Foreseeing from small pieces where a 2-RDM bound needs help: 6 electrons in 7 orbitals of the cation [CH2+]C#N

The cation C₂H₂N⁺ (SMILES [CH2+]C#N, with its heavy atoms numbered from the left). It lies in the yz plane. Bond lengths in Å: C1–C2 1.36; C2–N 1.16; C1–H4 1.10. We keep 6 electrons in 7 localized RHF/cc-pVDZ orbitals, and freeze the other 14. Filled in the mean field: 1 = σ(C1–H4), 2 = πy(C2–N), 3 = πx(C1–C2–N). Empty: 4 = px(C1), 5 = πx*(C2–N), 6 = πy*(C2–N), 7 = σ*(C1–H4).

H = Σ h_pq E_pq + ½ Σ (pq|rs)(E_pq E_rs − δ_qr E_ps), where E_pq = a_p†a_q + b_p†b_q, and a and b annihilate up and down electrons. Our bounds are for this finite model, defined by these rounded integrals, with h_pq = h_qp, (pq|rs) = (qp|rs) = (rs|pq) and all others zero. Repulsion integrals under 10 were replaced by their mean field. All energies are in millihartree.
h11 = −2760, h22 = −2641, h33 = −2667, h44 = −2321, h55 = −2291, h66 = −2293, h77 = −1814, h12 = 17, h16 = 11, h17 = −156, h26 = −90, h27 = −6, h34 = 65, h35 = −23, h45 = −117, h67 = 57
(11|11) = 716, (11|22) = 220, (11|33) = 277, (11|44) = 490, (11|55) = 217, (11|66) = 256, (11|77) = 641, (22|22) = 551, (22|33) = 445, (22|44) = 280, (22|55) = 519, (22|66) = 532, (22|77) = 210, (33|33) = 467, (33|44) = 355, (33|55) = 479, (33|66) = 461, (33|77) = 261, (44|44) = 560, (44|55) = 287, (44|66) = 321, (44|77) = 451, (55|55) = 606, (55|66) = 516, (55|77) = 207, (66|66) = 559, (66|77) = 243, (77|77) = 643
(14|14) = 41, (17|17) = 151, (23|23) = 17, (25|25) = 18, (26|26) = 153, (34|34) = 74, (35|35) = 130, (36|36) = 14, (45|45) = 17, (47|47) = 25, (56|56) = 21
(11|12) = 17, (11|16) = 51, (11|17) = 19, (11|26) = 50, (11|27) = −20, (11|34) = 89, (11|35) = 49, (11|67) = 24, (22|16) = −22, (22|17) = 25, (22|26) = −52, (22|27) = 23, (22|34) = −84, (22|35) = −48, (33|16) = −14, (33|17) = 43, (33|26) = 21, (33|27) = 12, (33|34) = −63, (33|35) = 20, (33|45) = −23, (44|16) = 21, (44|17) = 110, (44|26) = 59, (44|34) = 84, (44|35) = 65, (44|45) = −15, (44|67) = 22, (55|16) = −20, (55|17) = 27, (55|26) = −73, (55|27) = 21, (55|34) = −92, (55|35) = −82, (66|12) = −11, (66|16) = −23, (66|17) = 37, (66|27) = 18, (66|34) = −75, (66|45) = −19, (77|12) = 16, (77|16) = 41, (77|17) = −29, (77|26) = 45, (77|27) = −23, (77|34) = 80, (77|35) = 45, (77|67) = 19
(12|26) = −10, (13|14) = 14, (14|47) = 28, (16|34) = 16, (17|26) = 11, (17|34) = 28, (17|35) = 12, (17|67) = 15, (23|56) = 17, (25|36) = 13, (26|35) = 112, (26|45) = −36, (26|67) = 11, (34|45) = 11, (35|45) = −41

We want to raise a lower bound on the energy E of the lowest singlet. In a large molecule, trying every condition would be too slow. Can small pieces of it, as in the method of increments, tell us which to add? The variational 2-RDM (two-electron reduced density matrix) lower bound, or bootstrap, is a semidefinite program. Its unknowns are the one- and two-body moments (expectation values), and it minimizes ⟨H⟩ under conditions that the true state meets. The moments that it finds, the minimizer, need not be those of any state. They can be taken real, and averaged over spin rotations and the changes of orbitals' signs that leave H unchanged. We start with the sum rules ⟨N⟩ = 6, ⟨E_pq N⟩ = 6⟨E_pq⟩ and ⟨S²⟩ = 0, and with ⟨O†O⟩ ≥ 0 for every O that removes two electrons (the P condition), adds two (Q) or moves one (G). At each step we try several further conditions, and keep the cheapest that gains at least half as much as the best.

For orbital 1, say, α1 = a1†a1, β1 = b1†b1, α1′ = 1 − α1, n1 = E11, m1 = 2 − n1, S1 is its spin, and z1, s1 and d1 project on zero, single and double occupation. A configuration lists the number of electrons in each orbital. The upper bound comes from a truncated configuration-interaction (CI) trial state, here multireference CISD (up to two electrons moved from 2220000 or 2110110), at −10762.631. Its main configurations, with their weights rounded down, are 2220000 91.3%, 2110110 2.4%, 2020020 1.5%, 2200200 1.4%, 0220002 0.64%, 2202000 0.59%. We build several such states with the help of full CI, which is affordable here, and pick one with a small error. Full CI also guides the search, by showing how much is left to gain. Numbers are computed in floating point unless they are called proved. Proved bounds are rounded outwards. Unproved energies and gains can be off by 1 in their last digit, as we round them so that they add up. Working uses the printed numbers, an expectation value given without working uses the unrounded moments, and a 0 may be a small number rounded.

We group each empty orbital with the filled one with which it has the largest exchange integral (pq|pq), which gives {1,7}, {2,6} and {3,4,5}. A piece is a few of these groups, with the other orbitals frozen at their mean-field occupations. P, Q and G are exact for two electrons or two holes, so the error starts with pairs of groups. We compare them with the lowest singlet of each such piece that has two to four empty orbitals.
piece | filled orbitals | largest integral that excites both | gap
{1,2,6,7} | σ(C1–H4) and πy(C2–N) | (17|26) = 11 | 0.094
{1,3,4,5,7} | σ(C1–H4) and πx(C1–C2–N) | (17|34) = 28 | 1.543
{2,3,4,5,6} | πy(C2–N) and πx(C1–C2–N) | (26|35) = 112 | 3.778
If these errors simply added, the whole bound's would be 5.415.

Step 1. P, Q and G give −10776.613, which leaves a gap of 13.982. We show a few of the moments, rounded, in units of 10⁻⁴. We mostly pick ones that differ a lot from the trial state's, or that a test below depends on.
moment | meaning | trial state | minimizer
n4 | electrons in px(C1) | 203 | 562
m1m3 | holes in σ(C1–H4) times holes in πx(C1–C2–N) | 25 | 445
m1n4 | holes in σ(C1–H4) times electrons in px(C1) | 63 | 457
m1n7 | holes in σ(C1–H4) times electrons in σ*(C1–H4) | 279 | 392
m3n4 | holes in πx(C1–C2–N) times electrons in px(C1) | 336 | 905
m3n5 | holes in πx(C1–C2–N) times electrons in πx*(C2–N) | 1033 | 1313
E62² | a pair from πy(C2–N) to πy*(C2–N) | −2503 | −3005
Against the trial state, the minimizer changes the terms of H that move no electrons by +27.66. Among the others, it saves most on moving a pair from πy(C2–N) to πy*(C2–N) (−7.68), then a pair from πx(C1–C2–N) to px(C1) (−5.99), then an electron from πx(C1–C2–N) to px(C1) (−4.35).
With K = n4 + n5 + n6 + n7 electrons excited, ⟨K(K − 1)⟩/⟨K⟩ would be 1 for double excitations alone. It is 1.05 in the trial state and 1.70 in the minimizer, whose excitations come in larger bunches.

To find the numbered tests, we scan thousands of simple inequalities at the minimizer, and pick a few that it breaks, favouring short ones with a large estimated gain.

(1) X = n4 + n5 − m3, the electrons in πx(C1–C2–N), px(C1) and πx*(C2–N) less 2, takes integer values, so X² ≥ X.
⟨X⟩ = ⟨n4 + n5 − m3⟩ = 562 + 814 − 1157 = 219
⟨X²⟩ = ⟨m3 + n4 + n5 + 2 z3 + 2 d4 + 2 d5 − 2 m3n4 − 2 m3n5 + 2 n4n5⟩ = 1157 + 562 + 814 + 2(396) + 2(205) + 2(240) − 2(905) − 2(1313) + 2(170) = 119
⟨½X(X − 1)⟩ = ½(119) − ½(219) = −50, which is impossible. The trial state gives 26.8.

(2) X = β4 + α7 − α1′ takes integer values, so X(X − 1) ≥ 0.
⟨½X(X − 1)⟩ = ⟨α1′ − α1′β4 − α1′α7 + β4α7⟩ = 154 − 119 − 100 + 26 = −39, which is impossible. The trial state gives 2.6.

Erdahl's T1 condition is ⟨O†O + OO†⟩ ≥ 0 for any sum O of products of three annihilators. The three-body terms cancel. T2 is like T1, but for products of a creator followed by two annihilators. Braces limit O to some orbitals. Doublet or quartet limits O to that spin.
A condition's cost is its number of Lagrange multipliers: one for an equation or inequality, and r(r + 1)/2 for each spin block with r rows, which makes 3724 for P, Q and G. Its gain is the rise in the bound when we add it and solve again. Its gain in its piece is defined in the same way, for the piece made of its own orbitals, with the conditions kept so far that lie there.
condition | cost | gain in its piece | gain
T1 on {1,2,6,7} | 220 | 0.083 | 0.315
quartet T2 on {1,2,6,7} | 300 | 0.083 | 0.663
T1 on {1,3,4,5,7} | 875 | 1.322 | 2.657
T1 on {2,3,4,5,6} | 875 | 1.570 | 2.690
quartet T2 on {1,3,4,5,7} | 1275 | 1.411 | 1.013
quartet T2 on {2,3,4,5,6} | 1275 | 1.709 | 2.655
We keep T1 on {2,3,4,5,6}, and the gap falls to 11.292.

Step 2.
moment | meaning | trial state | minimizer
d7 | σ*(C1–H4) doubly occupied | 67 | 94
n4 | electrons in px(C1) | 203 | 470
m1m2 | holes in σ(C1–H4) times holes in πy(C2–N) | 6 | 355
S3·S7 | spin correlation of πx(C1–C2–N) and σ*(C1–H4) | 1 | 27
E62² | a pair from πy(C2–N) to πy*(C2–N) | −2503 | −2900
⟨K(K − 1)⟩/⟨K⟩ is 1.79, against 1.05 in the trial state.

The negative eigenvalues of the whole T1 matrix, over spin orbitals, add up to −2713 in those units, with most weight on products of the orbitals 147 (11%), 236 (7%), 137 (6%) and 256 (5%). Those of T2 add up to −14288, led by 2†16 (3%), 3†16 (2%), 1†13 (2%) and 6†27 (2%).

(3) The spin of σ*(C1–H4) can't pair fully with πy(C2–N), px(C1) and πx*(C2–N) at once. They have spin j ≤ 3/2, and its product with a spin ½ is at least −(j + 1)/2. So S7·(S2 + S4 + S5) ≥ −(5/4) s7.
⟨(5/4) s7 + S2·S7 + S4·S7 + S5·S7⟩ = (5/4)(28) + (−31) + (−13) + (−21) = −30, which is impossible. The trial state gives 18.3.

(4) The spin of πx(C1–C2–N) can couple to σ*(C1–H4) only while that holds one electron, and S3·S7 is −¾ in a singlet and ¼ in a triplet. So S3·S7 ≤ ¼ s7.
⟨¼ s7 − S3·S7⟩ = ¼(28) − 27 = −20, which is impossible. The trial state gives 3.8.

condition | cost | gain in its piece | gain
T1 on {1,2,6,7} | 220 | 0.083 | 0.297
quartet T2 on {1,2,6,7} | 300 | 0.083 | 1.082
T1 on {1,3,4,5,7} | 875 | 1.322 | 1.673
quartet T2 on {1,3,4,5,7} | 1275 | 1.411 | 0.394
quartet T2 on {2,3,4,5,6} | 1275 | 0.181 | 0.738
The last addition has raised the gain of quartet T2 on {1,2,6,7} from 0.663 to 1.082. We keep quartet T2 on {1,2,6,7}, and the gap falls to 10.210.

Step 3.
moment | meaning | trial state | minimizer
n4 | electrons in px(C1) | 203 | 459
m1m3 | holes in σ(C1–H4) times holes in πx(C1–C2–N) | 25 | 401
m1n4 | holes in σ(C1–H4) times electrons in px(C1) | 63 | 373
m1n7 | holes in σ(C1–H4) times electrons in σ*(C1–H4) | 279 | 380
E62² | a pair from πy(C2–N) to πy*(C2–N) | −2503 | −2861
⟨K(K − 1)⟩/⟨K⟩ is 1.74, against 1.05 in the trial state.

(5) This tests the amplitude for moving an electron from px(C1) to πx*(C2–N) with the T1 operators u = a1a4a7, v = a1a5a7 and w = a1a3a6, writing (u,v) for ⟨u†v + vu†⟩.
(u,u) = ⟨α1α4α7 + α1′α4′α7′⟩ = ⟨α1′ − α1′α4 − α1′α7 + α4α7⟩ = 140 − 92 − 96 + 32 = −16, which is already impossible
(v,v) = ⟨α1α5α7 + α1′α5′α7′⟩ = ⟨α1′ − α1′α5 − α1′α7 + α5α7⟩ = 140 − 56 − 96 + 45 = 33
(w,w) = ⟨α1α3α6 + α1′α3′α6′⟩ = ⟨α6 + α1′α3′ − α1′α6 − α3′α6⟩ = 384 + 100 − 71 − 100 = 313
(u,v) = ⟨−a5†a4α1′ + a5†a4α7⟩ = −21 + (−2) = −23
(u,w) = ⟨a4†a7†a6a3⟩ = 31
(v,w) = ⟨a5†a7†a6a3⟩ = −5
For O = 8u + 3v − w, (O,O) = 64(−16) + 9(33) + 313 + 48(−23) − 16(31) − 6(−5) = −1984, which is impossible. The trial state gives 492.

T2′ extends T2 by letting each of its two squares add its own single annihilators, on any of the same orbitals, to O. We can ask that a few orbitals have a positive reduced density matrix, with only the electron numbers and spins that the other orbitals can complete. Its higher moments are new unknowns, shared with any other condition on those orbitals.
condition | cost | gain in its piece | gain
T1 on {1,3,4,5,7} | 875 | 1.322 | 1.378
density matrix of {1,2,6,7} | 902 | 0.011 | 1.007
quartet T2 on {1,3,4,5,7} | 1275 | 1.411 | 0.485
quartet T2 on {2,3,4,5,6} | 1275 | 0.181 | 0.756
T2′ on {1,2,6,7} | 2928 | 0.011 | 0.395
We keep T1 on {1,3,4,5,7}, and the gap falls to 8.832.

Step 4.
moment | meaning | trial state | minimizer
n4 | electrons in px(C1) | 203 | 408
m1m2 | holes in σ(C1–H4) times holes in πy(C2–N) | 6 | 281
m1n6 | holes in σ(C1–H4) times electrons in πy*(C2–N) | 15 | 268
E43² | a pair from πx(C1–C2–N) to px(C1) | −1470 | −1924
E62² | a pair from πy(C2–N) to πy*(C2–N) | −2503 | −2811
Against the trial state, the minimizer changes the terms of H that move no electrons by +21.03. Among the others, it saves most on moving a pair from πy(C2–N) to πy*(C2–N) (−4.71), then a pair from πx(C1–C2–N) to px(C1) (−3.36), then a pair from σ(C1–H4) to σ*(C1–H4) (−3.33).
⟨K(K − 1)⟩/⟨K⟩ is 1.63, against 1.05 in the trial state.

The negative eigenvalues of T1 add up to −1365, led by 137 (10%), 256 (7%), 147 (7%) and 236 (6%). Those of T2 add up to −8104, led by 6†36 (2%), 3†26 (2%), 6†26 (2%) and 3†36 (2%).

condition | cost | gain in its piece | gain
T1 on {1,2,6,7} | 220 | 0.000 | 0.018
density matrix of {1,2,6,7} | 902 | 0.011 | 0.851
quartet T2 on {1,3,4,5,7} | 1275 | 0.154 | 0.154
quartet T2 on {2,3,4,5,6} | 1275 | 0.181 | 0.827
T2′ on {1,2,6,7} | 2928 | 0.011 | 0.391
T2′ on {1,3,4,5,7} | 10455 | 0.217 | 0.672
T2′ on {2,3,4,5,6} | 10455 | 1.610 | 2.390
We keep T2′ on {2,3,4,5,6}, and the gap falls to 6.442.

Step 5.
moment | meaning | trial state | minimizer
m1m2 | holes in σ(C1–H4) times holes in πy(C2–N) | 6 | 223
m1n6 | holes in σ(C1–H4) times electrons in πy*(C2–N) | 15 | 239
m2n7 | holes in πy(C2–N) times electrons in σ*(C1–H4) | 13 | 221
E62² | a pair from πy(C2–N) to πy*(C2–N) | −2503 | −2718
E71² | a pair from σ(C1–H4) to σ*(C1–H4) | −1580 | −1781
⟨K(K − 1)⟩/⟨K⟩ is 1.47, against 1.05 in the trial state.

(6) This tests the amplitude for moving an electron from πy*(C2–N) to σ*(C1–H4) with the T1 operators u = a1a2a7 and v = a1a2a6.
(u,u) = ⟨α1α2α7 + α1′α2′α7′⟩ = ⟨α7 + α1′α2′ − α1′α7 − α2′α7⟩ = 100 + 54 − 92 − 61 = 1
(v,v) = ⟨α1α2α6 + α1′α2′α6′⟩ = ⟨α6 + α1′α2′ − α1′α6 − α2′α6⟩ = 371 + 54 − 64 − 353 = 8
(u,v) = ⟨a7†a6 − a7†a6α1′ − a7†a6α2′⟩ = −44 − 6 − (−36) = −14
For O = 3u + 2v, (O,O) = 9(1) + 4(8) + 12(−14) = −127, which is impossible. The trial state gives 31.

condition | cost | gain in its piece | gain
T1 on {1,2,6,7} | 220 | 0.000 | 0.090
density matrix of {1,2,6,7} | 902 | 0.011 | 1.277
quartet T2 on {2,3,4,5,6} | 1275 | 0.000 | 0.000
T2′ on {1,2,6,7} | 2928 | 0.011 | 0.692
T2′ on {1,3,4,5,7} | 10455 | 0.217 | 0.198
The last addition has raised the gain of T1 on {1,2,6,7} from 0.018 to 0.090. We keep the density matrix of {1,2,6,7}, and the gap falls to 5.165.

In one more step we solve with 4 conditions, but the one that we would keep narrows the gap by only 5%. We stop without it.

At one of the five steps, a condition with the largest gain in its piece also gained most in the whole. These five additions cost 13407. Leaving out each addition in turn would lose 0.014, 0.000, 0.813, 2.816 and 1.277. So quartet T2 on {1,2,6,7} could now be dropped. For comparison, P, Q and G would leave 6.621 with all of T1 at a cost of 6958, or 2.683 with all of T2′ at a cost of 74781.

For the conditions that we kept, the Lagrange multipliers write H as a constant plus terms with nonnegative expectation values (a sum-of-squares certificate, too long to print). Rounding them and the trial state, checking in exact arithmetic and rounding the result outwards proves −10767.796 ≤ E ≤ −10762.630.
Evaluating the certificate in the trial state shows where the remaining gap is, rounded so as to add up: 0.346 in P, 0.265 in Q, 2.224 in G, 0.052 in T1 on {2,3,4,5,6}, 0.339 in T1 on {1,3,4,5,7}, 1.371 in T2′ on {2,3,4,5,6} and 0.568 in the density matrix of {1,2,6,7}. The other condition has under 0.001. Full CI gives −10764.372, so 1.741 of the gap is the trial state's own error.